Lower bounds from smaller clusters, for a biexciton with hole masses 3 and 1 and electron masses 10 and 2 in a plane

Four point charges move in a continuous plane, with H = Σ pᵢ²/2mᵢ + Σᵢ<ⱼ qᵢqⱼ/rᵢⱼ and ħ = 1. Particles 1 to 4 have charges −1, +1, −1, +1 and masses 10, 3, 2, 1. E is the bottom of the spectrum, at zero total momentum. Labels such as 12 name groups of particles. Bound E by splitting H.

Bounds are rounded outwards (lower ones down, upper ones up). Gaps, and percentages of them, come from the printed numbers.

If H is split into pieces, E is at least the sum of their ground energies. An attraction −g/r with kinetic energy νk²/2, where the momentum k is conjugate to the separation, has the ground energy −2g²/ν. An isolated pair has ν = 1/mᵢ + 1/mⱼ:
attracting pairs | g | ν | energy alone
12 | 1 | 13/30 | −60/13
14 | 1 | 1.1 | −20/11
23 | 1 | 5/6 | −2.4
34 | 1 | 1.5 | −4/3

Drop the repulsions (13, 24) and divide each particle's kinetic energy equally among its attractions. Rounded down, the pairs get ν₁₂ = 0.2166; ν₁₄ = 0.55; ν₂₃ = 5/12; ν₃₄ = 0.75, so E ≥ −2[1/0.2166 + 1/0.55 + 1/(5/12) + 1/0.75] ≥ −20.337. Better, particle 1 gives all to 12; 2 gives all to 12; 3 gives all to 23; 4 gives 0.5 to 14 and 0.5 to 34. Then ν₁₂ = 13/30; ν₁₄ = ν₂₃ = ν₃₄ = 0.5, and E ≥ −2[1/(13/30) + 3 × 1/0.5] ≥ −16.616.

At zero total momentum p₁ can be eliminated, and any combination Σcₙpₙ with cⱼ − cᵢ = 1 (and c₁ = 0) is conjugate to the separation of i and j. A semidefinite program picks
k₁₂ = p₂ + 0.457p₃ + 0.249p₄, ν₁₂ = 0.396
k₁₄ = 0.073p₂ + 0.211p₃ + p₄, ν₁₄ = 0.73
k₂₃ = −0.225p₂ + 0.775p₃ + 0.195p₄, ν₂₃ = 0.615
k₃₄ = −0.049p₂ − 0.375p₃ + 0.625p₄, ν₃₄ = 0.82
To three decimals, Σνk² is 0.433p₂² + 0.6p₃² + 1.098p₄² + 0.2p₂·p₃ + 0.2p₂·p₄ + 0.2p₃·p₄, and twice the kinetic energy is 0.433p₂² + 0.6p₃² + 1.1p₄² + 0.2p₂·p₃ + 0.2p₂·p₄ + 0.2p₃·p₄. Unrounded, the latter minus the former is positive semidefinite. So E ≥ −2[1/0.396 + 1/0.73 + 1/0.615 + 1/0.82] ≥ −13.482.

A triple can also keep part of a repulsion. Each takes a positive part of the kinetic form, which fixes its three ν (rounded here, with their shares of the isolated values; the rest of each is spent in triples that lack that pair). Its energy is at least inf (hφ)/φ for its Hamiltonian h and any φ > 0 (Barta). Here log φ is a polynomial of 255 terms in compactified distances, and Bernstein expansions verify the infimum. With optimized shares:
124: potential −0.47/r₁₂ − 0.79/r₁₄ + 0.76/r₂₄, with ν₁₂ = 0.1990 (46%), ν₁₄ = 0.5384 (49%), ν₂₄ = 0.3777 (28%). Its pair 14 alone would have −2.318, and the triple is above −2.3557.
123: potential −0.53/r₁₂ − 0.82/r₂₃ + 0.83/r₁₃, with ν₁₂ = 0.2326 (54%), ν₂₃ = 0.5456 (65%), ν₁₃ = 0.1767 (29%). Its pair 23 alone would have −2.465, and the triple is above −2.5989.
234: potential −0.18/r₂₃ − 0.55/r₃₄ + 0.24/r₂₄, with ν₂₃ = 0.1957 (23%), ν₃₄ = 0.6769 (45%), ν₂₄ = 0.1699 (13%). Its pair 34 alone would have −0.8938, and the triple is above −0.9136.
134: potential −0.21/r₁₄ − 0.45/r₃₄ + 0.17/r₁₃, with ν₁₄ = 0.3626 (33%), ν₃₄ = 0.6048 (40%), ν₁₃ = 0.0558 (9.3%). Its pair 34 alone would have −0.6696, and the triple is above −0.8474, by a smaller φ of 71 terms.
So E ≥ −2.3557 − 2.5989 − 0.9136 − 0.8474 ≥ −6.716.

From above, 200 correlated Gaussians give E ≤ −6.016, in ball arithmetic. Relative to that energy:
pieces | E ≥ | gap | seconds
pairs, equal shares | −20.337 | 238% | –
pairs, tuned shares | −16.616 | 176% | –
pairs, mixed momenta | −13.482 | 124% | 0.03
triples | −6.716 | 12% | 310
Thus −6.716 ≤ E ≤ −6.016, from the row for triples. Triples close 91% of the gap that pairs leave.

The rest is uncertified. The triples' own trial energies add up to −6.559, so up to about 22% of their gap comes from bounding them, and the rest from the splitting. With the repulsions dropped, the best triples would give about −12.9. In the Gaussian state the repulsion is 1.46 (13) and 1.37 (24), or 38% of the pairs' gap of 7.466. Each triple's mean in that state exceeds its bound. The last column is the loss, relative to |E|, of the best splitting without that triple and its copies.
triple | mean | excess, over all copies | loss without it
124 | −2.1187 | 0.2370 | 16%
123 | −2.4256 | 0.1733 | 29%
234 | −0.7855 | 0.1281 | 5.1%
134 | −0.6866 | 0.1608 | 2.3%

The relaxations' optimal ⟨1/r⟩, beside the Gaussian state's:
pairs | coupling | pairs' optimum | triples' optimum | Gaussians
12 | −1 | 10.1 | 7.8 | 8.83
13 | +1 | dropped | 1.7 | 1.46
14 | −1 | 5.48 | 2.7 | 1.60
23 | −1 | 6.50 | 3.0 | 1.80
24 | +1 | dropped | 1.5 | 1.37
34 | −1 | 4.88 | 2.9 | 2.64